Combining N-representability conditions on a budget: one Se–Se σ bond and four lone pairs of the molecule [Se]=[SeH2]

The molecule H₂Se₂ (SMILES [Se]=[SeH2], with its heavy atoms numbered from the left). Its heavy atoms lie in the xy plane. Bond lengths in Å: Se1–Se2 2.17. We keep 10 electrons in 7 localized RHF/def2-SVP orbitals, and freeze the other 60. Filled in the mean field: 1 = σ(Se1–Se2), 2 = s(Se1), 3 = sp(Se2), 4 = pz(Se1), 5 = py(Se1). Empty: 6 = σ*(Se1–Se2), 7 = outer π(Se1–Se2). Outer orbitals lie beyond the valence shells.

H = Σ h_pq E_pq + ½ Σ (pq|rs)(E_pq E_rs − δ_qr E_ps), where E_pq = a_p†a_q + b_p†b_q, and a and b annihilate up and down electrons. Our bounds are for this finite model, defined by these rounded integrals, with h_pq = h_qp, (pq|rs) = (qp|rs) = (rs|pq) and all others zero. Repulsion integrals under 10 were replaced by their mean field. All energies are in millihartree.
h11 = −3828, h22 = −3661, h33 = −3068, h44 = −3208, h55 = −3216, h66 = −3062, h77 = −2706, h12 = −254, h13 = −226, h15 = −24, h16 = −172, h17 = 42, h23 = 26, h26 = −217, h35 = −68, h36 = 215, h37 = 80, h57 = 148, h67 = 2
(11|11) = 536, (11|22) = 313, (11|33) = 343, (11|44) = 333, (11|55) = 328, (11|66) = 396, (11|77) = 361, (22|22) = 491, (22|33) = 187, (22|44) = 403, (22|55) = 412, (22|66) = 364, (22|77) = 407, (33|33) = 545, (33|44) = 210, (33|55) = 207, (33|66) = 288, (33|77) = 245, (44|44) = 397, (44|55) = 358, (44|66) = 335, (44|77) = 347, (55|55) = 409, (55|66) = 336, (55|77) = 382, (66|66) = 370, (66|77) = 357, (77|77) = 399
(12|12) = 18, (13|13) = 20, (14|14) = 22, (15|15) = 19, (16|16) = 79, (17|17) = 39, (24|24) = 79, (25|25) = 84, (26|26) = 60, (27|27) = 41, (36|36) = 25, (37|37) = 15, (45|45) = 22, (46|46) = 18, (56|56) = 19, (57|57) = 63, (67|67) = 32
(11|12) = 34, (11|13) = 33, (11|16) = −29, (11|23) = −10, (11|26) = 68, (11|35) = 13, (11|36) = −39, (11|37) = −17, (11|57) = −69, (22|16) = 82, (22|26) = −26, (22|36) = −28, (22|37) = −18, (22|57) = 41, (33|13) = 14, (33|15) = 12, (33|16) = −80, (33|17) = −21, (33|26) = 41, (33|36) = 12, (33|37) = 43, (33|57) = −42, (44|12) = 20, (44|13) = 10, (44|16) = 56, (44|26) = 18, (44|36) = −26, (44|37) = −15, (55|12) = 19, (55|16) = 60, (55|26) = 15, (55|36) = −26, (55|37) = −18, (66|12) = 17, (66|13) = 14, (66|16) = 22, (66|26) = 23, (66|36) = −24, (66|37) = −11, (66|57) = −19, (77|12) = 12, (77|16) = 48, (77|36) = −24, (77|37) = −16
(12|16) = 13, (12|26) = 29, (12|57) = −25, (13|16) = −11, (13|17) = −12, (13|36) = −19, (14|24) = 18, (14|46) = 13, (15|17) = −23, (15|25) = 16, (15|27) = −11, (15|56) = 14, (15|67) = −10, (16|57) = 11, (17|25) = −36, (17|56) = −12, (17|67) = 23, (24|46) = 14, (25|27) = 30, (25|56) = 13, (25|67) = −43, (26|57) = −49, (27|56) = −16, (27|67) = −15

What is the best lower bound on the energy E of the lowest singlet that we can find, if the conditions that we add to P, Q and G may cost 2500 in all? The variational 2-RDM (two-electron reduced density matrix) lower bound, or bootstrap, is a semidefinite program. Its unknowns are the one- and two-body moments (expectation values), and it minimizes ⟨H⟩ under conditions that the true state meets. The moments that it finds, the minimizer, need not be those of any state. They can be taken real, and averaged over spin rotations and the changes of orbitals' signs that leave H unchanged. We start with the sum rules ⟨N⟩ = 10, ⟨E_pq N⟩ = 10⟨E_pq⟩ and ⟨S²⟩ = 0, and with ⟨O†O⟩ ≥ 0 for every O that removes two electrons (the P condition), adds two (Q) or moves one (G).

For orbital 1, say, α1 = a1†a1, β1 = b1†b1, α1′ = 1 − α1, n1 = E11, m1 = 2 − n1, S1 is its spin, and z1, s1 and d1 project on zero, single and double occupation. A configuration lists the number of electrons in each orbital. The upper bound comes from a trial state, here the lowest singlet eigenvector, at −19756.770. Its main configurations, with their weights rounded down, are 2222200 98.2%, 2122111 0.44%, 0222220 0.41%, 2222002 0.19%, 2022220 0.17%, 2222020 0.11%. Numbers are computed in floating point unless they are called proved. Proved bounds are rounded outwards. Unproved energies and gains can be off by 1 in their last digit, as we round them so that they add up. Working uses the printed numbers, an expectation value given without working uses the unrounded moments, and a 0 may be a small number rounded.

P, Q and G give −19758.005, which leaves a gap of 1.235. We show a few of the moments, rounded, in units of 10⁻⁵. We mostly pick ones that differ a lot from the trial state's, or that a test below depends on.
moment | meaning | trial state | minimizer
d7 | outer π(Se1–Se2) doubly occupied | 276 | 422
m2m5 | holes in s(Se1) times holes in py(Se1) | 461 | 601
S5·S6 | spin correlation of py(Se1) and σ*(Se1–Se2) | 59 | −89
S5·S7 | spin correlation of py(Se1) and outer π(Se1–Se2) | −338 | −348
S6·S7 | spin correlation of σ*(Se1–Se2) and outer π(Se1–Se2) | −137 | −4
E52² | a pair from s(Se1) to py(Se1) | 470 | 547
E72² | a pair from s(Se1) to outer π(Se1–Se2) | −4098 | −6342
Against the trial state, the minimizer changes the terms of H that move no electrons by +1.39. Among the others, it saves most on moving a pair from s(Se1) to outer π(Se1–Se2) (−0.92), then two electrons from σ(Se1–Se2) and py(Se1) to σ*(Se1–Se2) and outer π(Se1–Se2) (−0.48), then a pair from σ(Se1–Se2) to outer π(Se1–Se2) (−0.39).
With K = n6 + n7 electrons excited, ⟨K(K − 1)⟩/⟨K⟩ would be 1 for double excitations alone. It is 1.01 in the trial state and 1.32 in the minimizer, whose excitations come in larger bunches.

Erdahl's T1 condition is ⟨O†O + OO†⟩ ≥ 0 for any sum O of products of three annihilators. The three-body terms cancel. T2 is like T1, but for products of a creator followed by two annihilators. The negative eigenvalues of the whole T1 matrix, over spin orbitals, add up to −1304 in those units, with most weight on products of the orbitals 167 (20%), 266 (14%), 557 (13%) and 267 (11%). Those of T2 add up to −10948, led by 6†57 (6%), 5†26 (5%), 1†26 (4%) and 5†16 (4%).

To find the numbered tests, we scan thousands of simple inequalities at the minimizer, and pick a few that it breaks, favouring short ones with a large estimated gain.

(1) W = S5·S7 − S2·S7 vanishes unless outer π(Se1–Se2) has an unpaired electron. If only orbital 5 has one too, W ≥ −¾, and if only 2 has, W ≥ −¼. If both have, W is 0 in the quartet and ±½√3 in the doublets. So, rounding down, W ≥ −⅞ s7.
⟨⅞ s7 + S5·S7 − S2·S7⟩ = ⅞(397) + (−348) − 91 ≈ −92, which is impossible. The trial state gives 46.

(2) An orbital that is empty or doubly occupied acts as a spin ½ (Anderson's pseudospin), which adding a pair flips. W = ¼[(n2 − 1)(n5 − 1) + (E25² + E52²)] is a product of the pseudospins of s(Se1) and py(Se1). It is ¼ or −¾ if neither is singly occupied, and otherwise 0. So W ≤ ¼(1 − s5).
⟨¼(1 − s5) − W⟩ = ⟨¼ m2 + ½ z5 − ¼ m2m5 − ½ E52²⟩ = ¼(1017) + ½(304) − ¼(601) − ½(547) = −17.5, which is impossible. The trial state gives 46.

(3) An odd number of electrons in py(Se1) leaves a net spin. With Y = m5 − 1 and T = S5 + 2 S7, Y + 2Tz is odd, so its square is at least 1, and averaging over rotations gives 3Y² + 4T² ≥ 3.
⟨Y²⟩ = ⟨1 − m5 + 2 z5⟩ = 100000 − 1280 + 2(304) = 99328
⟨T²⟩ = ⟨¾ s5 + 3 s7 + 4 S5·S7⟩ = ¾(671) + 3(397) + 4(−348) ≈ 302
⟨3Y² + 4T² − 3⟩ = 3(99328) + 4(302) − 300000 = −808, which is impossible. The trial state gives 1244.

(4) This tests the amplitude for moving two electrons from py(Se1) and σ*(Se1–Se2) to σ(Se1–Se2) and outer π(Se1–Se2) with the T2 operators u = b7†a5a7, v = b6†a1a7 and w = b6†a5a6, writing (u,v) for ⟨u†v + vu†⟩.
(u,u) = ⟨α5α7β7′ + α5′α7′β7⟩ = ⟨½ n7 − d7 + ⅔ S5·S7⟩ = ½(1241) − 422 + ⅔(−348) = −33.5, which is already impossible
(v,v) = ⟨α1β6′α7 + α1′β6α7′⟩ = ⟨½ n7 + ¼ m1n6 − ¼ m1n7 − ¼ n6n7 + ⅓ S1·S6 + ⅓ S1·S7 + ⅓ S6·S7⟩ = ½(1241) + ¼(2112) − ¼(533) − ¼(1061) + ⅓(−63) + ⅓(−37) + ⅓(−4) ≈ 715
(w,w) = ⟨α5α6β6′ + α5′α6′β6⟩ = ⟨½ n6 − d6 + ⅔ S5·S6⟩ = ½(2471) − 960 + ⅔(−89) ≈ 216
(u,v) = ⟨−a1†b7†b6a5⟩ = ⟨−⅓ E15E76 − ⅙ E75E16⟩ = −⅓(−91) − ⅙(931) ≈ −125
(u,w) = ⟨−a6†b7†b6a7⟩ = ⟨⅔ S6·S7⟩ = ⅔(−4) ≈ −2.7
(v,w) = ⟨a1†a7†a6a5⟩ = ⟨⅙ E15E76 − ⅙ E75E16⟩ = ⅙(−91) − ⅙(931) ≈ −170
For O = 5u + v + w, (O,O) = 25(−33.5) + 715 + 216 + 10(−125) + 10(−2.7) + 2(−170) = −1523.5, which is impossible. The trial state gives 491. Mixing in 1523.5/2014.5 ≈ 76% of the trial state would repair it, so alone it can close at most that much of the gap.

T2′ extends T2 by letting each of its two squares add its own single annihilators, on any of the same orbitals, to O. Braces limit O to some orbitals. Three sets in braces give the orbitals for each of O's three factors. Doublet or quartet limits O to that spin. We can ask that a few orbitals have a positive reduced density matrix, with only the electron numbers and spins that the other orbitals can complete. Its higher moments are new unknowns, shared with any other condition on those orbitals.
A condition's cost is its number of Lagrange multipliers: one for an equation or inequality, and r(r + 1)/2 for each spin block with r rows, which makes 3724 for P, Q and G. Its least eigenvalue is that of its matrix at the current minimizer, in the moments' units, with a row for each distinct product of operators. Its gain is the rise in the bound when we add it and solve again. A density matrix has a row for each allowed state. Higher moments are chosen to make the least eigenvalue as large as possible, even where kept conditions share them.
These are the candidates, each tried on its own. Some come from the tests. The others are of types drawn at random, with any orbitals picked from many choices for a large estimated gain, at this minimizer or at the one with another candidate added.
condition | cost | least eigenvalue | gain
(a) (4) alone | 1 | – | 0.160
(b) density matrix of {5,7} | 15 | −8.7 | 0.036
(c) T1 on {1,7}{2,5,7}{1,2,5,6} | 480 | −134 | 0.296
(d) density matrix of {1,5,6,7} | 507 | −7.6 | 0.725
(e) density matrix of {1,2,5,6} | 507 | −5.6 | 0.585
(f) T2′ on {1,2,6} | 606 | −65 | 0.119
(g) quartet T2 on {2,5,6,7}†{1,5,6,7}{2,5,6,7} | 820 | −134 | 0.707
(h) doublet T2 on {1,2,3,5,6}†{6,7}{1,2,6} | 1540 | −85 | 0.351

Do the gains add? We try some pairs.
conditions | cost | sum of their gains | gain together
(a) and (b) | 16 | 0.196 | 0.160
(a) and (e) | 508 | 0.745 | 0.616
(a) and (f) | 607 | 0.279 | 0.241
(a) and (g) | 821 | 0.867 | 0.707
(b) and (e) | 522 | 0.621 | 0.586
(b) and (f) | 621 | 0.155 | 0.164
(b) and (h) | 1555 | 0.387 | 0.356
(c) and (e) | 987 | 0.881 | 0.654
(c) and (f) | 1086 | 0.415 | 0.406
(d) and (e) | 1014 | 1.310 | 0.928
(d) and (h) | 2047 | 1.076 | 0.781
(f) and (h) | 2146 | 0.470 | 0.355
Of these pairs, (d) and (e) overlap most, by 0.382. (b) and (f) help each other most, by 0.009.

These are all the combinations that fit the budget and leave no room for another candidate.
conditions | cost | sum of their gains | gain together
(a), (b), (c), (d), (e) and (f) | 2116 | 1.921 | 0.952
(a), (b), (c), (d), (e) and (g) | 2330 | 2.509 | 1.002
(a), (b), (c), (d), (f) and (g) | 2429 | 2.043 | 0.926
(a), (b), (c), (e), (f) and (g) | 2429 | 1.903 | 0.851
(a), (b), (c) and (h) | 2036 | 0.843 | 0.542
(a), (b), (d), (e), (f) and (g) | 2456 | 2.332 | 1.002
(a), (b), (d) and (h) | 2063 | 1.272 | 0.781
(a), (b), (e) and (h) | 2063 | 1.132 | 0.702
(a), (b), (f) and (h) | 2162 | 0.666 | 0.409
(a), (b), (g) and (h) | 2376 | 1.254 | 0.762
We keep (a), (b), (c), (d), (e) and (g). Adding up the separate gains would have made the same choice.

The gap is now 0.233. What is still wrong with the minimizer? The unit is now 10⁻⁶.
moment | meaning | trial state | minimizer
n6 | electrons in σ*(Se1–Se2) | 23662 | 24415
z4 | pz(Se1) empty | 710 | 769
m3n7 | holes in sp(Se2) times electrons in outer π(Se1–Se2) | 188 | 603
S4·S7 | spin correlation of pz(Se1) and outer π(Se1–Se2) | 0 | −22
E62² | a pair from s(Se1) to σ*(Se1–Se2) | −84289 | −86174
Against the trial state, the minimizer changes the terms of H that move no electrons by +0.611. Among the others, it saves most on moving a pair from s(Se1) to σ*(Se1–Se2) (−0.113), then a pair from py(Se1) to outer π(Se1–Se2) (−0.104), then a pair from sp(Se2) to outer π(Se1–Se2) (−0.093).

The negative eigenvalues of T1 add up to −521, led by 577 (24%), 567 (18%), 267 (14%) and 277 (13%). Those of T2 add up to −16944, led by 3†25 (3%), 5†37 (3%), 2†37 (3%) and 3†37 (2%).

(5) The spin of pz(Se1) can't pair fully with py(Se1), σ*(Se1–Se2) and outer π(Se1–Se2) at once. They have spin j ≤ 3/2, and its product with a spin ½ is at least −(j + 1)/2. So S4·(S5 + S6 + S7) ≥ −(5/4) s4.
⟨(5/4) s4 + S4·S5 + S4·S6 + S4·S7⟩ = (5/4)(2) + (−3) + (−3) + (−22) = −25.5, which is impossible. The trial state gives 0.

(6) The spin of σ(Se1–Se2) can couple to pz(Se1) only while that holds one electron, and S1·S4 is −¾ in a singlet and ¼ in a triplet. So S1·S4 ≤ ¼ s4.
⟨¼ s4 − S1·S4⟩ = ¼(2) − 25 = −24.5, which is impossible. The trial state gives 0.

Leaving out each addition in turn would lose 0.000, 0.000, 0.000, 0.151, 0.076 and 0.050. So T1 on {1,7}{2,5,7}{1,2,5,6}, for one, could now be dropped. For comparison, P, Q and G would leave 0.783 with all of T1 at a cost of 6958, or 0.010 with all of T2′ at a cost of 74781.

For the conditions that we kept, the Lagrange multipliers write H as a constant plus terms with nonnegative expectation values (a sum-of-squares certificate, too long to print). Rounding them and the trial state, checking in exact arithmetic and rounding the result outwards proves −19757.003 ≤ E ≤ −19756.769.
Evaluating the certificate in the trial state shows where the remaining gap is, rounded so as to add up: 0.008 in P, 0.086 in Q, 0.087 in G, 0.020 in the density matrix of {1,5,6,7}, 0.006 in the density matrix of {1,2,5,6} and 0.026 in quartet T2 on {2,5,6,7}†{1,5,6,7}{2,5,6,7}. The other conditions have under 0.001 each.